Building Bazley's bound for ¹A₁, ³B₂ and ³A₁ in two electrons on charges 3/2, 3/2, 3/2 and 1/2 (square, R = 1.5 bohr)

Two electrons move in the continuum around fixed point charges: X(1), X(2), X(3) and X(4) go round a square of side R, where R = 1.5. In atomic units Ĥ = h₁ + h₂ + 1/r₁₂, with h = −∇²/2 − (3/2)/r_X(1) − (3/2)/r_X(2) − (3/2)/r_X(3) − (1/2)/r_X(4). Energies omit the Coulomb energy among the centres, 2·(3/4)/1.5 + 2·(9/4)/1.5 + (3/4)/2.121 + (9/4)/2.121 ≈ 5.414. The point group is C2v, with X(1) at (0, 1.06, −0.21), X(2) at (0, 0, 0.85), X(3) at (0, −1.06, −0.21) and X(4) at (0, 0, −1.27). In each of the sectors ¹A₁ (totally symmetric), ³B₂ (transforming like y) and ³A₁, the levels are E₀ ≤ E₁ ≤ …, with each multiplet counted once. Which configurations carry the lower bound on E₀?

Bounds are rounded outwards (lower ones down, upper ones up). Gaps and percentages come from the printed numbers.

The states of h below −0.59 are counted by the eigenvalues above 1 of its Birman–Schwinger kernel. Expanding that in 1540 Sturmians, with a bound on the rest, shows that eigenvalue number 30 is at most 0.97, so there are only 29: 12×a₁ + 7×b₂ + 7×b₁ + 3×a₂. Gaussian orbitals |i⟩ approximate those, and 5×a₁ + 3×b₂ + a₂ + b₁ more, marked °, allow for correlation. Bounds on their residuals prove h ≥ Σ eᵢ|i⟩⟨i| − 0.59(1 − P), where P projects on all 39. These are the main ones used below, with their radius about the centre of charge, their mean inverse distance from each kind of centre (which shows where they sit) and their e:

orbital | √⟨r²⟩ | ⟨1/r_X(1)⟩ | ⟨1/r_X(2)⟩ | ⟨1/r_X(4)⟩ | e
1a₁ | 1.12 | 0.92 | 1.21 | 0.65 | −3.679
1b₂ | 1.43 | 1.14 | 0.67 | 0.62 | −2.842
2a₁ | 1.46 | 0.76 | 1.20 | 0.73 | −2.561
3a₁ | 2.0 | 0.71 | 0.58 | 0.76 | −1.687
4a₁ | 2.5 | 0.50 | 0.52 | 0.52 | −1.563
2b₂ | 2.3 | 0.53 | 0.57 | 0.46 | −1.412
3b₂ | 3.1 | 0.46 | 0.37 | 0.38 | −1.228
6a₁ | 3.2 | 0.37 | 0.47 | 0.40 | −1.159
7a₁ | 4.2 | 0.34 | 0.34 | 0.30 | −0.887
12a₁ | 5.7 | 0.23 | 0.27 | 0.24 | −0.677
13a₁° | 3.1 | 0.64 | 0.68 | 0.50 | −0.478
10b₂° | 3.2 | 0.85 | 0.52 | 0.49 | −0.202
17a₁° | 3.1 | 0.55 | 1.22 | 0.51 | −0.166

Without repulsion a configuration has its bare energy, the sum of its e. A state with an electron outside P is only known to lie above −3.679 − 0.59 = −4.269, a ceiling on every bound from these orbitals. Bazley's projection restores part of the repulsion: by Cauchy–Schwarz, 1/r₁₂ is at least the operator that is (Q r₁₂ Q)⁻¹ on a set Q of configurations and 0 elsewhere, so that replacement lowers every level. A bound is set either by an eigenvalue of the matrix inside Q or by something left outside. Q starts from the lowest configuration. Each later step adds the lowest one outside if that holds the bound down, and otherwise the one that gains most at that step. The first few give a certificate: with their bare energies D on a diagonal and a rounded matrix M ≥ Q r₁₂ Q, completing squares in D + M⁻¹ − x leaves as many negative ones as there are eigenvalues below x. That is done with the exact M⁻¹ and shown rounded, without terms under 0.0005, and rounding M and x can leave it a little below the table's row for the same configurations. The conclusions use each table's last row, and not these short certificates.

¹A₁ has 17·18/2 (a₁⊗a₁) + 10·11/2 (b₂⊗b₂) + 8·9/2 (b₁⊗b₁) + 4·5/2 (a₂⊗a₂) = 254 configurations. From above, 256 correlated Gaussians give −6.5347, which leaves 0.8233 to recover from bare (1a₁)².

added to Q | its bare energy | bound set by | E₀ ≥ | recovered
(1a₁)² | −3.679 − 3.679 = −7.358 | Q's matrix | −6.660 | 84.8%
(1b₂)² | −2.842 − 2.842 = −5.684 | Q's matrix | −6.643 | 86.8%
1a₁ 4a₁ | −3.679 − 1.563 = −5.242 | Q's matrix | −6.627 | 88.8%
(2a₁)² | −2.561 − 2.561 = −5.122 | Q's matrix | −6.616 | 90.1%
1a₁ 3a₁ | −3.679 − 1.687 = −5.366 | Q's matrix | −6.613 | 90.5%
1a₁ 13a₁° | −3.679 − 0.478 = −4.157 | Q's matrix | −6.609 | 91.0%
1a₁ 7a₁ | −3.679 − 0.887 = −4.566 | Q's matrix | −6.604 | 91.6%
all 254 |  | Q's matrix | −6.568 | 96.0%

For the first three, with x = −6.628:

rows of M | rows of M⁻¹, to four decimals | diagonal of D + M⁻¹ − x
1.432  −0.312  −0.315 | 0.7461  0.1269  0.0915 | 0.0161
−0.312  1.802  0.044 | 0.1269  0.5768  0.0058 | 1.5208
−0.315  0.044  2.507 | 0.0915  0.0058  0.4103 | 1.7963

The quadratic form is about 1.796(v₃ + 0.051v₁ + 0.003v₂)² + 1.521(v₂ + 0.083v₁)² + 0.0009v₁². Outside Q nothing is below 1a₁ 2a₁ at −6.240, so E₀ ≥ −6.628, against the table's −6.627.

³B₂ has 17·10 (a₁⊗b₂) + 8·4 (b₁⊗a₂) = 202 configurations. From above, 256 correlated Gaussians give −5.9665, which leaves 0.5545 to recover from bare 1a₁ 1b₂.

added to Q | its bare energy | bound set by | E₀ ≥ | recovered
1a₁ 1b₂ | −3.679 − 2.842 = −6.521 | Q's matrix | −6.021 | 90.2%
1b₂ 3a₁ | −2.842 − 1.687 = −4.529 | Q's matrix | −6.011 | 92.0%
1a₁ 3b₂ | −3.679 − 1.228 = −4.907 | Q's matrix | −6.007 | 92.7%
1b₂ 4a₁ | −2.842 − 1.563 = −4.405 | Q's matrix | −6.003 | 93.4%
1a₁ 10b₂° | −3.679 − 0.202 = −3.881 | Q's matrix | −6.000 | 94.0%
1b₂ 13a₁° | −2.842 − 0.478 = −3.320 | Q's matrix | −5.998 | 94.3%
1b₂ 7a₁ | −2.842 − 0.887 = −3.729 | Q's matrix | −5.994 | 95.0%
all 202 |  | Q's matrix | −5.979 | 97.7%

For the first three, with x = −6.008:

rows of M | rows of M⁻¹, to four decimals | diagonal of D + M⁻¹ − x
1.999  −0.352  −0.270 | 0.5183  0.0714  0.0405 | 0.0053
−0.352  2.463  0.165 | 0.0714  0.4173  −0.0157 | 1.8963
−0.270  0.165  3.164 | 0.0405  −0.0157  0.3203 | 1.4213

The quadratic form is about 1.896(v₂ + 0.038v₁ − 0.008v₃)² + 1.421(v₃ + 0.029v₁)² + 0.0014v₁². Outside Q nothing is below 1b₂ 2a₁ at −5.403, so E₀ ≥ −6.008, against the table's −6.007.

³A₁ has 17·16/2 (a₁⊗a₁) + 10·9/2 (b₂⊗b₂) + 8·7/2 (b₁⊗b₁) + 4·3/2 (a₂⊗a₂) = 215 configurations. From above, 256 correlated Gaussians give −5.6615, which leaves 0.5785 to recover from bare 1a₁ 2a₁.

added to Q | its bare energy | bound set by | E₀ ≥ | recovered
1a₁ 2a₁ | −3.679 − 2.561 = −6.240 | Q's matrix | −5.719 | 90.1%
2a₁ 4a₁ | −2.561 − 1.563 = −4.124 | Q's matrix | −5.709 | 91.8%
1a₁ 6a₁ | −3.679 − 1.159 = −4.838 | Q's matrix | −5.705 | 92.5%
1a₁ 17a₁° | −3.679 − 0.166 = −3.845 | Q's matrix | −5.702 | 93.0%
1b₂ 2b₂ | −2.842 − 1.412 = −4.254 | Q's matrix | −5.699 | 93.5%
1a₁ 12a₁ | −3.679 − 0.677 = −4.356 | Q's matrix | −5.697 | 93.9%
2a₁ 13a₁° | −2.561 − 0.478 = −3.039 | Q's matrix | −5.695 | 94.2%
all 215 |  | Q's matrix | −5.674 | 97.8%

For the first three, with x = −5.706:

rows of M | rows of M⁻¹, to four decimals | diagonal of D + M⁻¹ − x
1.920  −0.363  −0.273 | 0.5391  0.0657  0.0412 | 0.0051
−0.363  2.826  0.242 | 0.0657  0.3642  −0.0220 | 1.9462
−0.273  0.242  3.188 | 0.0412  −0.0220  0.3189 | 1.1869

The quadratic form is about 1.946(v₂ + 0.034v₁ − 0.011v₃)² + 1.187(v₃ + 0.035v₁)² + 0.0014v₁². Outside Q nothing is below 1a₁ 3a₁ at −5.366, so E₀ ≥ −5.706, against the table's −5.705.

Taking out of the full Q every configuration with an orbital of one symmetry lowers the bounds by:

orbitals | ¹A₁ | ³B₂ | ³A₁
a₁ | 0.790 (to bare (1a₁)²) | 0.542 (to bare 1a₁ 1b₂) | 0.566 (to bare 1a₁ 2a₁)
b₂ | 0.025 | 0.542 (to bare 1a₁ 1b₂) | 0.008
b₁ | 0.006 | 0.001 | 0.002
a₂ | 0.001 | 0.001 | under 0.001

The full bounds took 11 s. In the vector that attains each (uncertified), the slack comes from the projected repulsion and from replacing h by e. Those two parts reach from the unrounded bound up to that vector's own true energy, and so need not add up to the gap to the Gaussians' upper bound. That gap is also given relative to the ionization energy (the ion's ground energy, from a separate trial function, less this level's upper bound: −3.677 + 6.534 = 2.857 for ¹A₁, −3.677 + 5.966 = 2.289 for ³B₂, −3.677 + 5.661 = 1.984 for ³A₁).

sector | leading weights | true − projected repulsion | ⟨h₁ + h₂⟩ − bare | gap
¹A₁ | (1a₁)² 0.971, (1b₂)² 0.010, 1a₁ 2a₁ 0.0054 | 0.7691 − 0.7361 = 0.0330 | 0.0057 | 0.0333 (1.2%)
³B₂ | 1a₁ 1b₂ 0.992, 1b₂ 3a₁ 0.0021, 1a₁ 3b₂ 0.0015 | 0.5332 − 0.5280 = 0.0052 | 0.0071 | 0.0125 (0.55%)
³A₁ | 1a₁ 2a₁ 0.990, 1a₁ 6a₁ 0.0024, 2a₁ 4a₁ 0.0020 | 0.5558 − 0.5492 = 0.0066 | 0.0064 | 0.0125 (0.63%)